Temple's bound for Be₂Li₂H₄¹⁷⁺ as a piece of the diamond lattice

Nuclei 1–8, of charges 1, 4, 3, 1, 1, 1, 4, 3, are fixed at (0,2,2), (1,1,3), (2,0,2), (3,1,1), (3,5,1), (4,2,2), (4,4,0) and (5,3,1), in units of 0.5/√3. An electron in ℝ³, at distances r₁, …, r₈ from them, has H = −½Δ − 1/r₁ − 4/r₂ − 3/r₃ − 1/r₄ − 1/r₅ − 1/r₆ − 4/r₇ − 3/r₈ in atomic units. We enclose its ground energy E from a trial function's mean ⟨H⟩ and variance σ².

Bounds are rounded outwards (lower ones down, upper ones up), and gaps come from the printed numbers. Each basis's ⟨H⟩ and Eckart's numerator are rounded up, and ρ and Eckart's denominator down.

The point group C₂ makes the sites within {1,5}, {2,7}, {3,8} and {4,6} equivalent. The distances, which the sums use unrounded, are
site | to 1 | to 2 | to 3 | to 4 | to 5 | to 6 | to 7 | to 8 | others' charge/distance, summed | ⟨H⟩ in its 1s orbital
1 | 0 | 0.5 | 0.816 | 0.957 | 1.26 | 1.15 | 1.41 | 1.5 | 19.2 | −12.7
2 | 0.5 | 0 | 0.5 | 0.816 | 1.41 | 0.957 | 1.5 | 1.41 | 15.8 | −23.3
3 | 0.816 | 0.5 | 0 | 0.5 | 1.5 | 0.816 | 1.41 | 1.26 | 18.3 | −21.5
4 | 0.957 | 0.816 | 0.5 | 0 | 1.15 | 0.5 | 0.957 | 0.816 | 22.7 | −14.0

The ground state has no node, so the group leaves it unchanged, and all trial functions below are invariant too. If ρ is at most the next level of that symmetry, then ⟨(H−E)(H−ρ)⟩ ≥ 0, so E ≥ ⟨H⟩ − σ²/(ρ − ⟨H⟩) once ⟨H⟩ < ρ. Birman–Schwinger with N Sturmian shells on each of the 8 sites and a bounded tail certifies these floors under the first three such levels:
N | lowest | second | third | time
2 | −38.4 | −32.5 | −25.0 | 20 ms
4 | −27.9 | −21.9 | −18.5 | 30 ms
6 | −25.8 | −19.9 | −17.2 | 0.1 s
8 | −25.5 | −19.4 | −17.0 | 2.0 s
9 | −25.35 | −19.31 | −16.88 | 2.3 s
So take ρ = −19.4.

As a first trial function u, add up
e^(−12rᵢ²) for i = 1,5;
e^(−1.5rᵢ²) + 10e^(−12rᵢ²) for i = 2,7;
7e^(−12rᵢ²) for i = 3,8;
e^(−1.5rᵢ²) + 2e^(−12rᵢ²) for i = 4,6.
With T = −½Δ and V = T − H, normalized u has ⟨T⟩ = 6.88, ⟨V⟩ = 31.05, ‖Tu‖² = 156.2, 2⟨Tu,Vu⟩ = 618.9 and ⟨V²⟩ = 1134.2. So ⟨H⟩ is in [−24.18, −24.17] and σ² = ‖Hu‖² − ⟨H⟩² ≈ 156.2 − 618.9 + 1134.2 − 584.2, from unrounded integrals, is at most 87.3, which gives E ≥ −24.18 − 87.3/4.77 ≥ −42.5.

Now give each site Gaussians with exponents 0.3×2.5ʲ, j = 0–31 for s, 1–10 for p, 1–6 for d and 2–4 for f, and keep their combinations of that symmetry; the interval integrals take 21 s. Temple uses the Ritz vector, and Lehmann's bound is Temple's maximized over the basis, which grows in j or in angular momentum, whichever gives the smaller σ². The split is the percentage of σ² within 0.03 of a site, from 0.03 to 0.3, and beyond 0.3 (uncertified).
basis | size | ⟨H⟩ | σ² ≤ | split | Temple | Lehmann | its gap/(−E)
s, j≤3 | 16 | −24.09 | 64.8 | 32/53/15 | −38.0 | −32.8 | 35%
s, j≤6 | 28 | −24.86 | 49.5 | 75/19/6 | −34.0 | −29.9 | 20%
s, j≤10 | 44 | −24.89 | 14.7 | 60/22/18 | −27.6 | −27.1 | 8.8%
s, j≤15 | 64 | −24.89 | 6.79 | 15/47/38 | −26.2 | −26.1 | 4.8%
sp, j≤15 | 184 | −25.179 | 1.16 | 79/10/11 | −25.38 | −25.36 | 0.72%
sp, j≤20 | 204 | −25.1796 | 0.345 | 30/34/36 | −25.240 | −25.232 | 0.21%
spd, j≤20 | 324 | −25.1838 | 0.102 | 90/6/4 | −25.202 | −25.201 | 0.068%
spd, j≤25 | 344 | −25.18386 | 0.0191 | 49/30/21 | −25.1872 | −25.1871 | 0.013%
spd, j≤31 | 368 | −25.18386 | 0.0105 | 7/54/39 | −25.1857 | −25.1856 | 0.0069%
spdf, j≤31 | 452 | −25.183926 | 0.00491 | 17/65/18 | −25.18478 | −25.18468 | 0.0030%
In the last row Temple's bound is 0.00491/5.78 ≈ 0.00085 under ⟨H⟩, and beats the Sturmian floor −25.35.

Raising the top exponent from 2.7×10⁷ to 2.7×10⁹ divides σ² by 5.3 and lifts Temple's bound by 0.015, while the unrounded ⟨H⟩ moves by less than 10⁻⁹. A missing cusp costs variance in proportion to (charge × ψ)² at the site. The best ψ has |ψ| = 0.38 at {1,5}, |ψ| = 2.6 at {2,7}, |ψ| = 1.6 at {3,8} and |ψ| = 0.65 at {4,6}, which, counting every site, predicts shares of <1%, 82%, 17% and <1%; within 0.03 of the sites, the row spd, j≤20 has <1%, 81%, 18% and <1%. In the row s, j≤6, Lehmann's vector cuts Temple's error, measured from −25.183926, 1.9-fold although only 71% of it is the wanted state; 25% is the last row's second Ritz state, at −19.1.

Leaving out some of the 452 functions moves the two unrounded bounds as follows:
left out | ⟨H⟩ rises by | Lehmann falls by
j>10 | 0.00011 | 0.80
exponents up to 0.75 | 3.3×10⁻⁷ | 3.2×10⁻⁶
p | 0.0062 | 0.10
d | 0.0018 | 0.020
f | 6.2×10⁻⁵ | 0.00086
those on {1,5} | 0.0011 | 0.025
those on {2,7} | 0.36 | 0.45
those on {3,8} | 0.11 | 0.62
those on {4,6} | 0.0036 | 0.037

The second level's floor from N = 2, −32.5, is under E itself and can't serve as ρ. With ρ = −21.9 from N = 4, Temple's last gap would be 0.0015 in place of 0.00085. Ignoring symmetry, ρ couldn't exceed the first excited level, about −24.538 (uncertified), which would widen the gap at least 8.9-fold. Lehmann's method with two levels under ρ = −16.9 gives E ≥ −25.18445. Its floor for the second level of this symmetry, with the second Ritz value, puts that level in [−19.10502, −19.10416], which is [6.0789, 6.0803] above E. By Eckart's inequality, at most (⟨H⟩ − E)/(ρ − E) ≤ 0.00053/5.78 ≤ 9.2×10⁻⁵ of the last Ritz vector's squared norm lies outside the true state. Altogether −25.18445 ≤ E ≤ −25.183926.